Ground-state bootstrap of three planar rotors with ferromagnetic coupling

The angles φⱼ have period 2π, and nⱼ = −i ∂/∂φⱼ has no cut-off. H = n₁² + 0.5n₂² + 2n₃² + V, with
  V = −cos φ₁ − cos φ₂ − cos φ₃ − 4 cos(φ₁ − φ₂) − 4 cos(φ₂ − φ₃).
Bound the ground energy E₀ on both sides.

Bounds, including derived ones, are rounded outwards (lower ones down, upper ones up). Gaps and growth factors come from the printed numbers.

The ground state is invariant under (φ₁, φ₂, φ₃) → (−φ₁, −φ₂, −φ₃). For an angle θ, write i[H, θ] = 2κm with [θ, m] = i, and V′ = i[m, V]. The stationarity of m sin tθ is the recursion 2κt⟨m cos tθ m⟩ = ⟨V′ sin tθ⟩ − ½κt³⟨cos tθ⟩. For instance, at t = 1:
  θ = φ₁: κ = 1, m = n₁, V′ = sin φ₁ + 4 sin(φ₁ − φ₂)
    ⟨m cos θ m⟩ = 0.25 − 0.25⟨cos φ₁⟩ + ⟨cos φ₂⟩ − 0.25⟨cos 2φ₁⟩ − ⟨cos(2φ₁ − φ₂)⟩
  θ = φ₁ − φ₂: κ = 1.5, m = (2n₁ − n₂)/3, V′ = (2 sin φ₁ − sin φ₂ + 12 sin(φ₁ − φ₂) − 4 sin(φ₂ − φ₃))/3
    ⟨m cos θ m⟩ = (24 + 2⟨cos φ₁⟩ + 4⟨cos φ₂⟩ + 8⟨cos(φ₁ − φ₃)⟩ − 9⟨cos(φ₁ − φ₂)⟩ − 4⟨cos(2φ₁ − φ₂)⟩ − 2⟨cos(φ₁ − 2φ₂)⟩ − 24⟨cos(2φ₁ − 2φ₂)⟩ − 8⟨cos(φ₁ − 2φ₂ + φ₃)⟩)/36
  θ = φ₂: κ = 0.5, m = n₂, V′ = sin φ₂ − 4 sin(φ₁ − φ₂) + 4 sin(φ₂ − φ₃)
    ⟨m cos θ m⟩ = 0.5 + 2⟨cos φ₁⟩ − 0.25⟨cos φ₂⟩ + 2⟨cos φ₃⟩ − 0.5⟨cos 2φ₂⟩ − 2⟨cos(φ₁ − 2φ₂)⟩ − 2⟨cos(2φ₂ − φ₃)⟩

For a real periodic F, H is the local energy ε = (H exp F)/exp F plus a positive form in the operators ∂ⱼ − ∂ⱼF. Take
  F = 0.6 cos φ₁ + 1.1 cos φ₂ + 0.3 cos φ₃ + 0.7 cos(φ₁ − φ₂) + 0.6 cos(φ₂ − φ₃)
  ∂₁F = −0.6 sin φ₁ − 0.7 sin(φ₁ − φ₂)
  ∂₂F = −1.1 sin φ₂ + 0.7 sin(φ₁ − φ₂) − 0.6 sin(φ₂ − φ₃)
  ∂₃F = −0.3 sin φ₃ + 0.6 sin(φ₂ − φ₃)
  ε = −1.39 − 0.785 cos φ₁ − 1.23 cos φ₂ − 0.73 cos φ₃ + 0.18 cos 2φ₁ − 0.21 cos(φ₁ − φ₃) − 2.95 cos(φ₁ − φ₂) + 0.3025 cos 2φ₂ − 2.5 cos(φ₂ − φ₃) + 0.09 cos 2φ₃ + 0.42 cos(2φ₁ − φ₂) + 0.385 cos(φ₁ − 2φ₂) + 0.33 cos(2φ₂ − φ₃) + 0.36 cos(φ₂ − 2φ₃) + 0.3675 cos(2φ₁ − 2φ₂) + 0.21 cos(φ₁ − 2φ₂ + φ₃) + 0.45 cos(2φ₂ − 2φ₃)
A sum of squares proves ε ≥ −7.04, so E₀ ≥ −7.04.

At level L, an operator O combines products of up to L of V's exponentials, and of up to L − 1 with one nⱼ. Every state has ⟨O†O⟩ ≥ 0, and the ground state is stationary and has ⟨O†[H, O]⟩ ≥ 0 too. The least and greatest ⟨H⟩ that they allow bound E₀, by exactly checked semidefinite duals. The gap is from the lower bound to the best trial energy, relative to the zero-point energy, E₀ − min V ≈ 4.60.

L | operators | lower, from ⟨O†O⟩ alone | lower | upper | gap | seconds
1 | 14 | −6.84 | −6.76 | none | 0.079 | 0.1
2 | 78 | −6.430 | −6.4026 | −5.47 | 0.0010 | 16

Trial states give E₀ ≤ −6.05 (a product state) and E₀ ≤ −6.3978 (all |nⱼ| ≤ 9). With constraints left out at level 2:

restriction | lower | distance from the best trial energy grows by
no exponential multiplies an nⱼ | −6.483 | ×18
no new operator uses φ₁ | −6.4052 | ×1.5
no new operator uses φ₂ | −6.4073 | ×2.0

The constraints bound other means too. The last two columns are uncertified.

mean of | certified at level 2, with ⟨H⟩ ≤ the trial energy | an optimum of ⟨O†O⟩ ≥ 0 at level 1 | product state
cos(φ₁ − φ₂) | [0.7976, 0.8008] | 0.80 | 0.76
cos(φ₂ − φ₃) | [0.7357, 0.7447] | 0.75 | 0.69
cos φ₁ | [0.7885, 0.7929] | 0.79 | 0.84
cos φ₂ | [0.8513, 0.8551] | 0.85 | 0.91

O = −0.4 sin φ₁ − sin φ₂ − 0.1 sin φ₃ − 0.1 sin(φ₁ − φ₂) + 0.1 sin(φ₂ − φ₃) has zero mean, ⟨O[H, O]⟩ ≤ 0.486 and ⟨O²⟩ ≥ 0.39, so E₁ − E₀ ≤ 1.247 (diagonalization gives 1.149). Second-order perturbation theory gives −10.28, which is provably too low. The harmonic approximation min V + ½Σω, with min V ≈ −11 and ω ≈ 1.29, 3.55, 4.97, gives −6.095, which is provably too high.